BC¹⁰⁺ at a bond length of 3, lowest π state: a lower bound from the local energy, built term by term

An electron moves around two fixed nuclei on the z axis: A, of charge 6, at z = −1.5, and B, of charge 5, at z = 1.5. Its distances are a from A and b from B. E is the lowest level with angular momentum 1 about the z axis. In atomic units, without the constant Coulomb energy between A and B,
  H = −∇²/2 + V, with V = −6/a − 5/b.
A large variational calculation gives E ≈ −6.15434 (computed), and the continuum for this symmetry starts at 0. The task is to prove a lower bound without a basis set.

Use the prolate spheroidal coordinates λ = (a + b)/3 and μ = (a − b)/3, and let p = λ² − μ², so that λ ≥ 1, −1 ≤ μ ≤ 1 and V = 2μ/(3p) − 22λ/(3p). The lowest state is unique and has no nodes beyond those that its symmetry forces, so it is χ times a function of λ and μ, where χ = x + iy. As ∇²χ = 0, ∇²(χf) = χΔf, where Δf = ∇²f + 2∇χ·∇f/χ. Then
  |∇λ|² = 4(λ² − 1)/(9p), |∇μ|² = 4(1 − μ²)/(9p), ∇λ·∇μ = 0, Δλ = 16λ/(9p), Δμ = −16μ/(9p).

The local energy of φ = χ exp(−S) is
  W = Hφ/φ = V + ΔS/2 − |∇S|²/2.
For any state ψ of this form, integration by parts gives ⟨ψ|H − W|ψ⟩ = ∫|∇ψ − ψ∇φ/φ|²/2 ≥ 0, so E ≥ inf W (Barta's inequality). Here S must be finite inside the region. It may have cusps, but no kink across a surface, which would add a delta function to W. W is concave in the coefficients of S, so optimizing them is a convex problem with one constraint for each configuration, and only a few constraints are active. Adding a multiple of f to S changes W at the rate Δf/2 − ∇S·∇f. It can raise the best bound by at most its coefficient times the sum of these rates, weighted by the active constraints' Lagrange multipliers. Limits are for ε → 0⁺. Where W diverges, the constraint is that its leading coefficient is not negative, and the rates are those of that coefficient. The rates use the printed coefficients. Multipliers and optimized values are only computed. The multipliers add up to 1, apart from those where W diverges, and negligible ones are left out. “Proved” means that W ≥ the bound, with its denominators cleared, was verified rigorously for all configurations by Bernstein subdivision. Proved bounds are rounded down, and the gaps and their percentages come from the bounds and E as printed.

Start with S = αλ + βμ, for which
  W = −2α²(λ² − 1)/(9p) − 2β²(1 − μ²)/(9p) + 2(4α − 33)λ/(9p) + 2(3 − 4β)μ/(9p).
With β = 0.75 and α = 8.3, E ≥ −15.4 is proved, which leaves a gap of 9.2 to the computed E.
At the optimum, the active constraints are:
  (1) λ = 1.5, μ = 1 (on the axis, 0.75 from B): W = −2α²/9 + 16α/15 − 32β/45 − 124/15, multiplier 1
  (2) λ = 1, μ = ε − 1 (at A): εW → 4α/9 + 4β/9 − 4, multiplier 3.7
  (3) λ = 1 + ε, μ = 1 (at B): εW → 4α/9 − 4β/9 − 10/3, multiplier 2.1
Constraint (1) lies on μ = 1, where
  W = −2α²/9 + 2(3 − 4β)/(9(λ² − 1)) + 2(4α − 33)λ/(9(λ² − 1)).

Each new term comes from a scan of simple ones, with constants sized from the variational wave function. Every candidate in turn is added, with all the coefficients roughly optimized, and one is picked by how much of the gap it closes, with a penalty for a long Δf. The other candidates shown are sampled afterwards, favouring those that gain, but leaving out any that beat it or nearly tie. Pairs of the candidates shown are tried too, though some may be skipped. A pair is kept only if it looks clearly better than those tried that include the term picked and have no tiny coefficient. The search also tries dropping a term that it added earlier, or changing any constant in it. These tries are reported only when they are adopted.

Round 1. About 25 candidates are tried for a term γf, including these:
  f = ln(1 + λ), Δf = (16λ/(1 + λ) − 4(λ² − 1)/(1 + λ)²)/(9p).
  f = μ⁴/λ², Δf = 8(2μ²/λ² − μ⁴/λ⁴ − 5μ⁴/λ²)/(3p).
  f = μ²/(5 + λ), Δf = (8(1 − 5μ²)/(5 + λ) − 16λμ²/(5 + λ)² + 8μ²(λ² − 1)/(5 + λ)³)/(9p).
  f = ln(0.5 + λ), Δf = (16λ/(0.5 + λ) − 4(λ² − 1)/(0.5 + λ)²)/(9p).
With all the coefficients optimized again:
  f | rates at (1), (2), (3) | weighted sum | best γ | bound
  ln(1 + λ) | −1.08, 0.222, 0.222 | 0.21 | no gain (meaning under about 1% of what is left to gain)
  μ⁴/λ² | 0.55, −2.7, −2.7 | −15 | −1.8 | −7.5
  μ²/(5 + λ) | −0.16, −0.16, −0.16 | −1.1 | −12 | −6.5
  ln(0.5 + λ) | −1.4, 0.30, 0.30 | 0.34 | no gain
Keep μ²/(5 + λ), so that S = αλ + βμ + γμ²/(5 + λ).
With γ = −12, β = 1 and α = 4.64, E ≥ −6.52 is proved, which leaves a gap of 0.37.
At the optimum, the active constraints are:
  (1) λ = 1.205, μ = −0.8 (0.61 from A): multiplier 0.91
  (2) λ = 1.55, μ = 1 (on the axis, 0.83 from B): multiplier 0.09

Round 2. About 25 candidates are tried for a term δf, including these:
  f = μ²/(0.5 + λ), Δf = (8(1 − 5μ²)/(0.5 + λ) − 16λμ²/(0.5 + λ)² + 8μ²(λ² − 1)/(0.5 + λ)³)/(9p).
  f = μ⁵, Δf = 80(μ³ − 2μ⁵)/(9p).
  f = ln(2 + λ − μ), Δf = (16(λ + μ)/(2 + λ − μ) + 4(μ² − λ²)/(2 + λ − μ)²)/(9p).
  f = μ²/(1 + λ), Δf = −8(6μ² − 1)/(9(1 + λ)(λ² − μ²)).
The rates are left out, because not all their weighted sums are reliable.
With all the coefficients optimized again:
  f | best δ | bound
  μ²/(0.5 + λ) | 1.2 | −6.47
  μ⁵ | −0.16 | −6.36
  ln(2 + λ − μ) | −1.1 | −6.49
  μ²/(1 + λ) | 2.8 | −6.47
Keep μ⁵, so that S = αλ + βμ + γμ²/(5 + λ) + δμ⁵.
With δ = −0.16, γ = −11.6, β = 1.5 and α = 4.57, E ≥ −6.37 is proved, which leaves a gap of 0.22.
At the optimum, the active constraints are:
  (1) λ = 1.112, μ = −0.73 (0.57 from A): multiplier 0.62
  (2) λ = 1.53, μ = −1 (on the axis, 0.80 from A): multiplier 0.32
  (3) λ = 1.45, μ = 0.95 (0.75 from B): multiplier 0.06
Constraint (2) lies on μ = −1, where
  W = −16γ/(9(5 + λ)(λ² − 1)) − 8γλ/(9(5 + λ)²(λ² − 1)) + 4γ/(9(5 + λ)³) + 2(4β + 20δ − 3)/(9(λ² − 1)) + 2(4α − 33)λ/(9(λ² − 1)) − 2(α − γ/(5 + λ)²)²/9.

Round 3. Try other constants in the term μ²/(5 + λ), written as μ²/(k + λ):
  k = 1: −6.565
  k = 2: −6.472
  k = 10: −6.324
  k = 30: −6.306
Keep k = 30, so that S = αλ + βμ + γμ²/(30 + λ) + δμ⁵.
With δ = −0.2, γ = −58, β = 1.6 and α = 4.7, E ≥ −6.313 is proved, which leaves a gap of 0.16.

So far, S = 4.7λ + 1.6μ − 58μ²/(30 + λ) − 0.2μ⁵
gives E ≥ −6.313. The gap is 1.7% of the first one, and 2.6% of the binding energy.

The search went further. Those steps are left out, as each gained little or was not proved, but they did lead to a better bound. The best one proved is E ≥ −6.278, which leaves a gap of 0.12, and comes from
  S = 5.08λ + 1.62μ − 55.1μ²/(30 + λ) − 0.2μ⁵ − 0.37 ln(λ) − 0.06λμ².